The vertical singlet–triplet gap of CH₂CHCHS, by partitioning

C₃H₄S is the planar all-trans zigzag CH₂–CH–CH–S, numbered 1 to 4 in that order. Its chain bonds lie in the yz plane at ±30° to +y, with the even atoms towards +z, and all its angles are 120°. It has C1–C2 = 1.35, C2–C3 = 1.45, C3–S4 = 1.64 and C–H = 1.09 Å. Ĥ is the Coulomb Hamiltonian of 4 π electrons (34 more are frozen) in 4 orbitals: π₁² π₂² of Hartree–Fock (RHF) in cc-pVDZ, and the 2 virtual π combinations closest to the STO-3G space. Its rounded integrals define a finite-basis problem, not the continuum one. Energies are in mEh, with totals counted from E(RHF) = −513.427 Eh. The Fock levels are π₁ −466 (33% on C2), π₂ −348 (45% on S4), π₃ 116 (38% on C3) and π₄ 322 (46% on C2). Percentages are uncertified weights of orbitals on atoms and, below, of vectors in excitations i → a of the RHF determinant (only the largest are listed). The active orbitals are then relaxed to minimize the mean energy of the two states below (CASSCF), and keep their names.

Bound G = E(triplet) − E(singlet) between the lowest states of each spin in these orbitals (labels in Cs), from growing sets of perturbatively selected configurations. Bounds are rounded outwards. Widths are taken from the printed bounds; other table entries, intermediate steps and diagnostics use unrounded values.

As an exception, the bounds on G come from the printed bounds on the two energies. The Ritz bound U is rounded up.

Each set starts from the heaviest configuration in its spin's lowest state, as found by an untimed diagonalization. The kept configurations give a Ritz bound U, with residual r. Replacing Ĥ's block among the others by anything smaller gives a lower bound, as a small Schur complement. Two choices are a flat floor q, and a scaled diagonal U + κ(D − U), with D each configuration's mean energy. The best q and κ are found from that whole block, and proved by Cholesky factorizations. For small r, the scaled bound is usually about U − e₂/κ, where e₂ = Σr²/(D − U) is the second-order correction.

The singlet (20 ¹A′ states) starts from RHF's occupations. Its largest second-order terms are 15.2 (π₂² → π₃²), 11.8 (π₁ π₂ → π₃ π₄) and 7.77 (π₁² → π₃²). With a residual norm of 169.75 and q = 163, the flat bound is 82.71 − √(80.29² + 169.75²) ≈ −105.1.
kept | ms | U | ‖r‖ | q | flat bound | e₂ | κ | scaled bound | state that limits κ
1 | 3 | 2.5 | 170 | 163 | −105.1 | 46.5 | 0.32 | −93.4 | 27% π₂² → π₃²
2 | 2 | −12.2 | 158 | 203 | −97.8 | 33.4 | 0.44 | −77.0 | 17% π₂ → π₄
4 | 2 | −30.4 | 124 | 213 | −91.5 | 19.1 | 0.57 | −65.0 | 21% π₁ π₂ → π₃²
5 | 2 | −38.1 | 89.8 | 213 | −70.1 | 10.7 | 0.59 | −56.5 | 26% π₁ π₂ → π₃²
7 | 2 | −43.8 | 74.6 | 217 | −66.4 | 6.44 | 0.66 | −54.0 | 35% π₁ π₂ → π₃²
9 | 2 | −47.9 | 55.4 | 240 | −60.5 | 3.53 | 0.72 | −53.3 | 30% π₂² → π₃ π₄
With 7 kept, the scaled bound is 2.2 under the uncertified −51.847, and the flat one 15. Plain U − e₂ is no bound: with 1 kept it gives −44.0, above that −51.847.

The triplet (15 ³A′ states) starts from π₂ → π₃. Its largest second-order terms are 24.4 (π₁ → π₄), 6.01 (π₂² → π₃ π₄) and 5.10 (π₁² π₂ → π₃ π₄²). With a residual norm of 142.48 and q = 122, the flat bound is 110.67 − √(11.33² + 142.48²) ≈ −32.3.
kept | ms | U | ‖r‖ | q | flat bound | e₂ | κ | scaled bound | state that limits κ
1 | 2 | 99.4 | 142 | 122 | −32.3 | 53.9 | 0.13 | −17.0 | 54% π₁ → π₃
2 | 2 | 76.9 | 122 | 125 | −23.8 | 26.6 | 0.23 | 6.6 | 51% π₁ → π₃
3 | 3 | 73.2 | 125 | 224 | 1.5 | 23.5 | 0.45 | 27.7 | 31% π₁ π₂ → π₃²
4 | 3 | 65.1 | 108 | 225 | 8.0 | 16.0 | 0.46 | 32.2 | 31% π₁ π₂ → π₃²
5 | 3 | 55.7 | 66.8 | 225 | 26.8 | 8.03 | 0.47 | 37.1 | 30% π₁ π₂ → π₃²
8 | 3 | 52.9 | 62.0 | 236 | 28.0 | 6.61 | 0.51 | 38.0 | 32% π₁ π₂ → π₃²
With 5 kept, the scaled bound is 6.9 under the uncertified 43.973, and the flat one 17. Plain U − e₂ is no bound: with 1 kept it gives 45.5, above that 43.973.

Row by row, with the better lower bound, G lies in [−19.5, 192.8], [18.8, 153.9], [58.1, 138.2], [70.3, 121.6], [80.9, 109.7] and [85.9, 106.2]. The last is [2.33, 2.89] eV, with a width of 21% of the uncertified |G| = 95.82 mEh. In this space the singlet is lower, as row 2 is the first to show.

Varying C2–C3, with new orbitals and 45% to 60% kept:
C2–C3 | singlet | energy | triplet | energy | G
1.30 Å | ¹A′, 88% RHF's occupations | [−30.0, −27.4] | ³A′, 90% π₂ → π₃ | [45.5, 53.9] | [72.9, 83.9]
1.45 Å | ¹A′, 89% RHF's occupations | [−53.3, −47.9] | ³A′, 85% π₂ → π₃ | [38.0, 52.9] | [85.9, 106.2]
1.60 Å | ¹A′, 90% RHF's occupations | [−43.8, −37.7] | ³A′, 75% π₂ → π₃ | [63.3, 67.6] | [101.0, 111.4]
1.70 Å | ¹A′, 90% RHF's occupations | [−28.8, −22.6] | ³A′, 66% π₂ → π₃ | [82.8, 85.9] | [105.4, 114.7]